The second electron miniband of an InAs/InP superlattice with three layers in 13.5 nm

At zero in-plane momentum, an electron's envelope u(z) has H = −(d/dz) p (d/dz) + V, with p = (38.1/m) meV nm² for a relative mass m. These model layers repeat without end:

layer | material | d (nm) | V (meV) | m
1 | InP | 1.5 | 600 | 0.08
2 | InAs | 10 | 0 | 0.023
3 | InAs0.5P0.5 | 2 | 300 | 0.05

Enclose miniband 2 for all Bloch vectors, in meV.

All bounds are rounded outwards (lower ones down, upper ones up). Widths, gaps and percentages come from the printed bounds.

A free (Neumann) cut lets u jump, so it can only lower the levels. A hard (Dirichlet) one forces u = 0, and can only raise them. Neither leaves any dependence on the Bloch vector. Cutting all three interfaces leaves boxes with levels V + p(jπ/d)², from j = 0 if free and j = 1 if hard. Here p ≈ 476.3, 1657, 762.0 and pπ²/d² ≈ 2089, 163.5, 1880. Rounded outwards, the free levels start 0, 163, 300 and the hard ones 164, 654, 1472.

Each level is certified by a count. A layer's solution with end values u and w gives ⟨H − E⟩ = a(u² + w²) − 2buw, where q = √(|E − V|/p), a = pq cot qd and b = pq/sin qd (hyperbolic if E < V). Adding these forms gives an exact Schur complement, a cyclic matrix in which neighbouring interfaces couple by −b (the last by +b if u is antiperiodic). So the levels below E number Σ ⌊qd/π⌋, over layers with E > V, plus that matrix's negative pivots (Wittrick–Williams).

By Floquet theory the bottom of miniband 2 is the second antiperiodic level. At E = 246.1, with p and q unrounded in the later columns:

layer | E − V | q | qd | a | b
1 | −353.9 | 0.8620 | 1.293 | 477.42 | 243.69
2 | 246.1 | 0.3854 | 3.854 | 738.63 | −976.34
3 | −53.9 | 0.2660 | 0.532 | 416.27 | 363.61

From the interface before layer 1, the diagonal is 893.69, 1216.05, 1154.90 and the corner entry 363.61. These rounded entries have pivots 894, 1150, 0.81, of the same signs as the exact ones, so the count is 1 + 0 = 1 and the bottom is above 246.1.

The top of miniband 2 is the second periodic level. At E = 292.4:

layer | E − V | q | qd | a | b
1 | −307.6 | 0.8037 | 1.205 | 458.20 | 251.90
2 | 292.4 | 0.4201 | 4.201 | 390.23 | −797.90
3 | −7.6 | 0.0999 | 0.200 | 386.05 | 378.48

From the interface before layer 1, the diagonal is 844.25, 848.43, 776.28 and the corner entry −378.48. These rounded entries have pivots 844, 773, −0.15, of the same signs as the exact ones, so the count is 1 + 1 = 2 and the top is below 292.4.

Bisecting on the same count gives the levels for each choice of cut:

cut at | bottom ≥ | top ≤ | excess over the last row's width | time
every interface | 163 | 654 | 963% | –
middle of layer 1 only | 242.7 | 301.2 | 27% | 25 ms on average
middle of layer 2 only | 68 | 300 | 402% | –
middle of layer 3 only | 236.4 | 324.9 | 92% | –
no cut | 246.19 | 292.39 | – | 19 ms

The free cut in layer 1 loses about 3.5 at the bottom. Adding γu² just after it and subtracting γu² just before it changes nothing in the uncut crystal, but makes the bound 245.28 at γ = 62, 246.19 at γ = 120 and 240.29 at γ = 250 meV nm. These γ are chosen from the uncut crystal's edge state, as about half, once and twice its p(du/dz)/u ≈ 123 there.

With no cut, the bottom is also at most 246.20 and the top at least 292.38, so the width lies in [46.18, 46.20]. Miniband 1 ends in [67.35, 67.36], so the gap below lies in [178.83, 178.85]. Miniband 3 starts in [543.82, 543.83], so the gap above lies in [251.43, 251.45].